Lower bounds from smaller clusters, for an exciton on a neutral double donor with hole mass 1 and electron mass 1

Five point charges move in continuous three-dimensional space, with H = Σ pᵢ²/2mᵢ + Σᵢ<ⱼ qᵢqⱼ/rᵢⱼ and ħ = 1. Particles 1 to 5 have charges +2, +1, −1, −1, −1 and masses ∞, 1, 1, 1, 1. E is the bottom of the spectrum. No exclusion principle is imposed, as if identical particles were bosons or all had different internal states. Labels such as 13 name groups of particles. Bound E by splitting H.

Bounds are rounded outwards (lower ones down, upper ones up). Gaps, and percentages of them, come from the printed numbers.

If H is split into pieces, E is at least the sum of their ground energies. An attraction −g/r with kinetic energy νk²/2, where the momentum k is conjugate to the separation, has the ground energy −g²/(2ν). An isolated pair has ν = 1/mᵢ + 1/mⱼ:
attracting pairs | g | ν | energy alone
13, 14, 15 | 2 | 1 | −2
23, 24, 25 | 1 | 2 | −0.25

Drop the repulsions (12, 34, 35, 45) and divide each particle's kinetic energy equally among its attractions. Rounded down, the pairs get ν₁₃ = ν₁₄ = ν₁₅ = 0.5; ν₂₃ = ν₂₄ = ν₂₅ = 5/6, so E ≥ −½[3 × 4/0.5 + 3 × 1/(5/6)] = −13.800. Better, particle 2 gives 1/3 to 23, 1/3 to 24 and 1/3 to 25; 3 gives 0.89 to 13 and 0.11 to 23; 4 gives 0.89 to 14 and 0.11 to 24; 5 gives 0.89 to 15 and 0.11 to 25. Then ν₁₃ = ν₁₄ = ν₁₅ = 0.89; ν₂₃ = ν₂₄ = ν₂₅ = 0.4433, and E ≥ −½[3 × 4/0.89 + 3 × 1/0.4433] ≥ −10.126.

Any combination Σcₙpₙ with cⱼ − cᵢ = 1 (and c₁ = 0) is conjugate to the separation of i and j. A semidefinite program picks
k₁₃ = 0.128p₂ + p₃ + 0.012p₄ + 0.012p₅, ν₁₃ = 0.91
k₁₄ = 0.128p₂ + 0.012p₃ + p₄ + 0.012p₅, ν₁₄ = 0.91
k₁₅ = 0.128p₂ + 0.012p₃ + 0.012p₄ + p₅, ν₁₅ = 0.91
k₂₃ = −0.66p₂ + 0.34p₃ − 0.046p₄ − 0.046p₅, ν₂₃ = 0.729
k₂₄ = −0.66p₂ − 0.046p₃ + 0.34p₄ − 0.046p₅, ν₂₄ = 0.729
k₂₅ = −0.66p₂ − 0.046p₃ − 0.046p₄ + 0.34p₅, ν₂₅ = 0.729
To three decimals, Σνk² is 0.997p₂² + 0.998p₃² + 0.998p₄² + 0.998p₅² + 0.001p₃·p₄ + 0.001p₃·p₅ + 0.001p₄·p₅, and twice the kinetic energy is p₂² + p₃² + p₄² + p₅². Unrounded, the latter minus the former is positive semidefinite. So E ≥ −½[3 × 4/0.91 + 3 × 1/0.729] ≥ −8.652.

A triple can also keep part of a repulsion. Each takes a positive part of the kinetic form, which fixes its three ν (rounded here, with their shares of the isolated values; the rest of each is spent in triples that lack that pair). Its energy is at least inf (hφ)/φ for its Hamiltonian h and any φ > 0 (Barta). Here log φ is a polynomial of 255 terms in compactified distances, and Bernstein expansions verify the infimum. With optimized shares:
134 (and likewise 135, 145): potential −0.79/r₁₃ − 0.79/r₁₄ + 0.86/r₃₄, with ν₁₃ = 0.3666 (37%), ν₁₄ = 0.3666 (37%), ν₃₄ = 0.6541 (33%). Its pair 13 alone would have −0.8512, and the triple is above −0.8603.
234 (and likewise 235, 245): potential −0.13/r₂₃ − 0.13/r₂₄ + 0.14/r₃₄, with ν₂₃ = 0.1816 (9.1%), ν₂₄ = 0.1816 (9.1%), ν₃₄ < 0.0001. Its pair 23 alone would have −0.0465, and the triple is above −0.0529.
123 (and likewise 124, 125): potential −0.42/r₁₃ − 0.74/r₂₃ + (2/3)/r₁₂, with ν₁₃ = 0.2624 (26%), ν₂₃ = 0.7410 (37%), ν₁₂ = 0.1448 (14%). Its pair 23 alone would have −0.3695, and the triple is above −0.3728.
So E ≥ −3 × 0.8603 − 3 × 0.0529 − 3 × 0.3728 ≥ −3.858.

From above, 300 correlated Gaussians give E ≤ −3.335, in ball arithmetic. Relative to that energy:
pieces | E ≥ | gap | seconds
pairs, equal shares | −13.800 | 314% | –
pairs, tuned shares | −10.126 | 204% | –
pairs, mixed momenta | −8.652 | 159% | 0.03
triples | −3.858 | 16% | 67
Thus −3.858 ≤ E ≤ −3.335, from the row for triples. Triples close 90% of the gap that pairs leave.

The rest is uncertified. The triples' own trial energies add up to −3.818, so up to about 7.6% of their gap comes from bounding them, and the rest from the splitting. With the repulsions dropped, the best triples would give about −8.40. In the Gaussian state the repulsion is 0.890 (12) and 2.21 (34, 35, 45), or 58% of the pairs' gap of 5.317. Each triple's mean in that state exceeds its bound. The last column is the loss, relative to |E|, of the best splitting without that triple and its copies.
triple | mean | excess, over all copies | loss without it
134 (×3) | −0.7996 | 0.1821 | 69%
234 (×3) | 0.0108 | 0.1911 | 5.3%
123 (×3) | −0.3229 | 0.1497 | 42%

The relaxations' optimal ⟨1/r⟩, beside the Gaussian state's:
pairs | coupling | pairs' optimum | triples' optimum | Gaussians
12 | +2 | dropped | 0.34 | 0.445
13, 14, 15 | −2 | 2.20 | 1.3 | 1.40
23, 24, 25 | −1 | 1.37 | 0.60 | 0.463
34, 35, 45 | +1 | dropped | 0.34 | 0.738